Blume–Emery–Griffiths model on the kagome lattice, with J₁, J₂, J₃, K₁, h and D

The infinite kagome lattice consists of the integer points (x, y) with x and y not both even, with metric R² = x² + xy + y². Each site has a spin S = 0 or ±1, and H = Σ J SᵢSⱼ + Σ K Sᵢ²Sⱼ² + Σ D Sᵢ² − Σ h Sᵢ, counting each pair once, with couplings labelled by symmetry class.

class | R² | example | pairs per site
1 | 1 | (1,0) to (0,1) | 2
2 | 3 | (−1,0) to (0,1) | 2
3 | 4 | (0,1) to (2,1), a site at its midpoint | 2

Bound the ground-state energy per site, E₀, for (J₁, J₂, J₃, K₁, h, D) = (20, 6, 3, −15, 9, −6), (4, 2, 1, 2, 1, 2) and (10, 2, 2, 3, 6, 4).

With spatial averages M = ⟨S⟩, Q = ⟨S²⟩, C = ⟨SᵢSⱼ⟩ and X = ⟨Sᵢ²Sⱼ²⟩, the energy per site is E = 2J₁C₁ + 2J₂C₂ + 2J₃C₃ + 2K₁X₁ − hM + DQ. An inequality that holds in every state of a small cluster can be averaged over all the cluster's symmetry images. That makes it a linear constraint on these moments in any configuration, periodic or not. Below, a, b, c, … are the values on a cluster's sites, in order, and brackets give the classes of their pairs. Each step adds a constraint that the last optimum violates, and minimizes E again. The steps were picked from a wider search, with the final certificate known.

For (20, 6, 3, −15, 9, −6), E = −9M − 6Q + 40C₁ + 12C₂ + 6C₃ − 30X₁. Term by term, E ≥ −103 at the moments (M, Q, C₁, C₂, C₃, X₁) = (1, 1, −1, −1, −1, 1).
On the pair a (1,0), b (0,1) [in class 1], the integer N = a+b has ⟨N⟩ = 2M and ⟨N²⟩ = 2Q + 2C₁, so N(N−1) ≥ 0 gives L₁ = −M + Q + C₁ ≥ 0. It was −1 at the last optimum; now linear programming gives E ≥ −94 at (0, 1, −1, −1, −1, 1).
On the equilateral triangle a (1,0), b (0,1), c (1,1) [all pairs in class 1], 2a² + 2b² + 2c² + 3ab + 3ac + 3bc − a²b² − a²c² − b²c² ≥ 0 in all 3³ states, so L₂ = 2Q + 3C₁ − X₁ ≥ 0. It was −2; now E ≥ −220/3 at (2/3, 1, −1/3, −1, −1, 1).
On (0,1), (2,1) [in class 3], −a − b + ab ≥ −1 in all 3² states, so L₃ = 1 − 2M + C₃ ≥ 0. It was −4/3; now E ≥ −202/3 at (0, 1, −1/3, −1, −1, 1).
On (1,−1), (−1,0), (0,1) [all pairs in class 2], ab + ac + bc ≥ −1 in all 3³ states, so L₄ = 1 + 3C₂ ≥ 0. It was −2; now E ≥ −178/3 at (0, 1, −1/3, −1/3, −1, 1).
On a (1,0), b (0,1), c (1,1), d (2,1), e (1,2), add these lines, whose means follow the arrows:
  −(a + b + d + e) − 2c → −6M
  2c² + a² + b² + d² + e² → 6Q
  2(ac + bc + cd + ce) + ab + de → 10C₁
  ad + be → 2C₂
  ae + bd → 2C₃
  −(a²b² + d²e²) → −2X₁
Over 3⁵ states the least sum is 0, so L₅ = −3M + 3Q + 5C₁ + C₂ + C₃ − X₁ ≥ 0. It was −1; now E ≥ −169/3 at (−1/3, 1, −1/3, −1/3, −1, 1).
On the sites of L₅, add:
  4c² + a² + b² + d² + e² → 8Q
  2(ab + ac + bc + cd + ce + de) → 12C₁
  2(ad + be) → 4C₂
  2(ae + bd) → 4C₃
  −(a²c² + b²c² + c²d² + c²e²) → −4X₁
Over 3⁵ states the least sum is 0, so L₆ = 2Q + 3C₁ + C₂ + C₃ − X₁ ≥ 0. It was −4/3; now E ≥ −157/3 at (1/9, 1, −1/3, −1/3, 1/3, 1).
The certificate is E + 157/3 = (16/3)L₂ + 2L₄ + 3L₅ + 3L₆ + (95/3)(1 − Q) + (56/3)(1 − X₁), in which no term is negative. From above, a search of periodic cells suggests S = −1 where 3x + 2y ≡ 1, 3 mod 6; otherwise S = +1 (9-site cell). Per cell SᵢSⱼ sums to −6 over 18, −6 over 18 and 6 over 18 pairs, which matches the optimum, so E₀ = −157/3.
Relative to the ordering energy (a uniformly random configuration’s energy minus this one’s), −52/3 + 157/3 = 35, the gap went 145%, 119%, 60%, 43%, 20%, 11%, 0, and dropping one constraint reopens it to 10% (L₂), 11% (L₄), 14% (L₅) or 11% (L₆). For general couplings the multipliers are (6J₁ − 18J₃ − 2h)/9 on L₂, (2J₂ − 2J₃)/3 on L₄, h/3 on L₅, (6J₃ − h)/3 on L₆, (12J₁ − h − 9D)/9 on (1 − Q) and (2h − 6J₁ − 18K₁)/9 on (1 − X₁). Varying h alone, the proof holds for 0 ≤ h ≤ 18. Above 18 the structure is beaten by S = −1 where x + y ≡ 0 mod 2; otherwise S = +1 (3-site cell), with moments (1/3, 1, −1/3, −1/3, 1, 1).

For (4, 2, 1, 2, 1, 2), E = −M + 2Q + 8C₁ + 4C₂ + 2C₃ + 4X₁. With L₁ to L₆, E ≥ −35/9 at (−1/9, 1, −2/3, −1/3, 1/3, 0).
On the sites of L₁, ab + a²b² ≥ 0 in all 3² states, so L₇ = C₁ + X₁ ≥ 0. It was −2/3; now E ≥ −2 at (0, 2/3, 0, −1/3, −1, 0).
On a (1,0), b (0,1), c (1,1), d (2,1), e (1,2) [ab, ac, bc, cd, ce, de in class 1; ad, be in 2; ae, bd in 3], N = a+b+c+d+e has ⟨N⟩ = 5M and ⟨N²⟩ = 5Q + 12C₁ + 4C₂ + 4C₃, so N(N−1) ≥ 0 gives L₈ = −5M + 5Q + 12C₁ + 4C₂ + 4C₃ ≥ 0. It was −2; now E ≥ −8/5 at (−2/5, 2/3, 0, −1/3, −1, 0).
On the sites of L₄, (a+b+c)(a+b+c+1) ≥ 0 gives L₉ = M + Q + 2C₂ ≥ 0. It was −2/5; now E ≥ −13/9 at (−1/3, 1, −1/9, −1/3, −1, 1/9).
On the sites of L₂, −a² − b² − c² + a²b² + a²c² + b²c² ≥ −1 in all 3³ states, so L₁₀ = 1 − 3Q + 3X₁ ≥ 0. It was −5/3; now E ≥ −3/5 at (−1/5, 1/3, 0, −1/15, −3/5, 0).
On the sites of L₅, add:
  a² + b² + d² + e² → 4Q
  2(ab + de) + ac + bc + cd + ce → 8C₁
  2(ad + be) → 4C₂
  2(ae + bd) → 4C₃
Over 3⁵ states the least sum is 0, so L₁₁ = Q + 2C₁ + C₂ + C₃ ≥ 0. It was −1/3; now E ≥ −7/15 at (1/15, 1/3, 0, −1/5, −2/15, 0).
On the sites of L₄, (a+b+c)(a+b+c−1) ≥ 0 gives L₁₂ = −M + Q + 2C₂ ≥ 0. It was −2/15; now E ≥ −4/9 at (0, 4/9, −1/9, −2/9, 0, 1/9).
The certificate is E + 4/9 = (8/3)L₇ + (1/3)L₈ + (5/6)L₉ + (4/9)L₁₀ + (2/3)L₁₁ + (1/6)L₁₂. Take S = −1 where 5x + y ≡ 1, 3 mod 12; S = +1 for 7, 9; otherwise S = 0 (18-site cell). Per cell SᵢSⱼ sums to −4 over 36, −8 over 36 and 0 over 36 pairs, which matches the optimum, so E₀ = −4/9.
Relative to the ordering energy, 28/9 + 4/9 = 32/9, the gap went 97%, 44%, 33%, 28%, 4.4%, 0.63%, 0, and dropping one constraint reopens it to 16% (L₇), 6.3% (L₈), 3.9% (L₉), 12% (L₁₀), 4.4% (L₁₁) or 0.63% (L₁₂). The simpler choice of S = −1 where 3x + y ≡ 1 mod 8; S = +1 for 5; otherwise S = 0 (12-site cell) has moments (0, 1/3, 0, −1/6, −1/6, 0), so the certificate's nonzero term is L₈ = 1/3, and it lies (1/3)·(1/3) = 1/9 above the lower bound.

For (10, 2, 2, 3, 6, 4), E = −6M + 4Q + 20C₁ + 4C₂ + 4C₃ + 6X₁. With L₁ to L₁₂, E ≥ −10/7 at (2/21, 2/3, −1/3, −2/7, 4/7, 1/3).
On a (1,0), b (3,0), c (0,1), d (1,1), e (2,1), f (3,1), g (1,2), k (0,3), l (1,3), add:
  −(a + b + c + f + k + l) − 3(d + e + g) → −15M
  5(d² + e² + g²) + a² + b² + c² + f² + k² + l² → 21Q
  8(de + dg + eg) + 4(ad + be + cd + ef + gk + gl) + 3(ac + bf + kl) → 57C₁
  2(ae + bd + cg + dk + el + fg) → 12C₂
  2(ag + bg + ce + df + dl + ek) → 12C₃
  a²c² + b²f² + k²l² → 3X₁
Over 3⁹ states the least sum is 0, so L₁₃ = −5M + 7Q + 19C₁ + 4C₂ + 4C₃ + X₁ ≥ 0. It was −2/3; now E ≥ −22/21 at (3/14, 1/2, −1/6, −1/7, 2/7, 1/6).
On the sites of L₁₃, add:
  −2(a + b + c + f + k + l) − 6(d + e + g) → −30M
  2(d² + e² + g²) → 6Q
  8(de + dg + eg) + 4(ad + be + cd + ef + gk + gl) + 3(ac + bf + kl) → 57C₁
  2(ae + bd + cg + dk + el + fg) → 12C₂
  2(ag + bg + ce + df + dl + ek) → 12C₃
  4(d²e² + d²g² + e²g²) + 3(a²c² + b²f² + k²l²) → 21X₁
Over 3⁹ states the least sum is −6, so L₁₄ = 2 − 10M + 2Q + 19C₁ + 4C₂ + 4C₃ + 7X₁ ≥ 0. It was −4/7; now E ≥ −14/15 at (1/10, 1/2, −1/6, −1/5, 1/5, 1/6).
The certificate is E + 14/15 = (12/5)L₇ + (1/5)L₈ + (8/15)L₁₀ + (3/5)L₁₃ + (1/5)L₁₄. Take S = −1 at (0,1), (1,4); S = +1 at (1,−1), (1,1), (0,3); otherwise S = 0, with periods (2,0), (−2,6) (9-site cell). Per cell SᵢSⱼ sums to −4 over 18, −1 over 18 and 4 over 18 pairs, and the moments are (1/9, 5/9, −2/9, −1/18, 2/9, 2/9), so −14/15 ≤ E₀ ≤ −8/9. The gap, (1/5)·(2/9) = 2/45, comes from L₈ = 2/9. The search did not close it.
Relative to the ordering energy, 16/3 + 8/9 = 56/9, the gap went 8.7%, 2.6%, 0.71%, and dropping one constraint widens it to 6.4% (L₇), 1.8% (L₈), 7.4% (L₁₀), 7.1% (L₁₃) or 2.6% (L₁₄). The simpler choice of S = −1 at (1,1); S = +1 at (0,1); otherwise S = 0, with periods (2,0), (0,2) (3-site cell) has moments (0, 2/3, −1/3, −1/3, 2/3, 1/3), so the certificate's nonzero terms are L₈ = 2/3 and L₁₄ = 2/3, and it lies (1/5)·(2/3) + (1/5)·(2/3) = 4/15 above the lower bound.

The searches whose results were kept took 1 s.